Hydrogen in a spherical cavity: local-energy bounds

In atomic units, H = −½∇² − 1/r acts in the 3D continuum region r < 4, with ψ = 0 at r = 4. Bound E, the lowest level with ℓ = 0, from both sides. Levels are counted within that sector.

Bounds, including intermediate ones, are rounded outwards (lower ones down, upper ones up). Gaps and shortfalls come from the printed numbers.

Removing the wall at r = 4 lowers every level, to the Coulomb level n = 1, so E ≥ −1²/(2·1²) = −0.5000. The tangent 1/r ≤ (1/8)/r² + 2 turns the empty cavity's Bessel order 1/2 into 0. That function's first positive zero exceeds 2.404, so E ≥ 2.404²/32 − 2 ≥ −1.820.

Put r = 4x and write the radial function as f(x). On 0 < x < 1,
  Hf = [−x f″ − 2f′ − 8f]/(32x).
The boundary condition is f(1) = 0. If f > 0 inside, E lies between the extremes of the local energy e = Hf/f (Barta). For e to stay finite, f needs f′(0) = −4f(0) (the cusp) and f″(1) = −2f′(1).

For f = a₀ + a₁x + a₂x² + a₃x³ that means 4a₀ + a₁ = 0, a₀ + a₁ + a₂ + a₃ = 0 and a₁ + 3a₂ + 6a₃ = 0, so f = 3 − 12x + 14x² − 5x³ = (1 − x)(3 − 9x + 5x²). It has a zero between 0 and 1/2, since f(1/2) = −1/8, and gives no bound.

Degree 5 allows:
  f = (1 − x)(8 − 24x + 34x² − 23x³ + 6x⁴) = 8 − 32x + 58x² − 57x³ + 29x⁴ − 6x⁵,
  f′ = −32 + 116x − 171x² + 116x³ − 30x⁴,
  f″ = 116 − 342x + 348x² − 120x³,
  32x·Hf = −92x + 220x² − 124x³ − 52x⁴ + 48x⁵,
  e = (−23 + 32x + x² − 12x³)/(64 − 192x + 272x² − 184x³ + 48x⁴).
Expand both polynomials in x^j(1 − x)^(4 − j):
j | numerator | denominator | ratio
0 | −23 | 64 | −0.359
1 | −60 | 64 | −0.938
2 | −41 | 80 | −0.513
3 | −6 | 40 | −0.150
4 | −2 | 8 | −0.250
The denominators are positive, so f has no other zero and e is a weighted mean of the ratios. Rows 1 and 3 prove −0.938 ≤ E ≤ −0.150. Subdivision sharpens that to −0.536 ≤ E ≤ −0.235, with e least near x = 0.40.

Degree 8 does better:
  f = (1 − x)(28 − 84x + 138x² − 154x³ + 125x⁴ − 71x⁵ + 25x⁶ − 4x⁷) = 28 − 112x + 222x² − 292x³ + 279x⁴ − 196x⁵ + 96x⁶ − 29x⁷ + 4x⁸,
  f′ = −112 + 444x − 876x² + 1116x³ − 980x⁴ + 576x⁵ − 203x⁶ + 32x⁷,
  f″ = 444 − 1752x + 3348x² − 3920x³ + 2880x⁴ − 1218x⁵ + 224x⁶,
  32x·Hf = −436x + 1728x² − 3244x³ + 3648x⁴ − 2464x⁵ + 856x⁶ − 56x⁷ − 32x⁸,
  e = (−109 + 323x − 488x² + 424x³ − 192x⁴ + 22x⁵ + 8x⁶)/(224 − 672x + 1104x² − 1232x³ + 1000x⁴ − 568x⁵ + 200x⁶ − 32x⁷).
Expand both polynomials in x^j(1 − x)^(7 − j):
j | numerator | denominator | ratio
0 | −109 | 224 | −0.4866
1 | −440 | 896 | −0.4911
2 | −839 | 1776 | −0.4724
3 | −986 | 2048 | −0.4814
4 | −731 | 1512 | −0.4835
5 | −334 | 704 | −0.4744
6 | −93 | 192 | −0.4844
7 | −12 | 24 | −0.5000
Rows 7 and 2 prove −0.5000 ≤ E ≤ −0.4724. Subdivision sharpens that to −0.5000 ≤ E ≤ −0.4803, with e least at x = 1.

The next level in the sector is Δ ≈ 0.904 higher. Polynomials fitted to flatten e about a numerical solution's energy, checked exactly, give:
degree | lower | upper | gap/Δ | seconds
5 | −0.56 | −0.36 | 0.22 | 0.006
7 | −0.4859 | −0.4803 | 0.0062 | 0.01
9 | −0.483314 | −0.483216 | 1.1e-4 | 0.01
11 | −0.4832659 | −0.4832647 | 1.3e-6 | 0.02
14 | −0.48326530236 | −0.48326530180 | 6.2e-10 | 0.04

At E ≈ −0.4833 the eigenfunction's series begins 1 − 4x + 7.91x² − 10.4x³ + 10.3x⁴ − 8.12x⁵, and f/28 begins 1 − 4x + 7.93x² − 10.4x³ + 9.96x⁴ − 7x⁵. The printed f of degree 8 has ⟨r⟩ ≈ 1.344, against 1.342 for the eigenfunction (both uncertified). Its bounds are 0.022 Δ apart, while its mean energy is only 4.2e-6 Δ above E (from unrounded values). The comparison bounds fall short of the best upper bound by 0.019 Δ (free atom) and 1.5 Δ (inverse-square tangent).

The sector's lowest level of H + g/r is concave in g, with slope ⟨1/r⟩. Local-energy bounds put it above −0.3802 at g = 0.1, above −0.5941 at g = −0.1 and below −0.4832 at g = 0. The two chords give 1.030 ≤ ⟨1/r⟩ ≤ 1.109. By the virial theorem the mean pressure on the wall is P = (2E + ⟨1/r⟩)/(256π), so 0.000078 ≤ P ≤ 0.000178.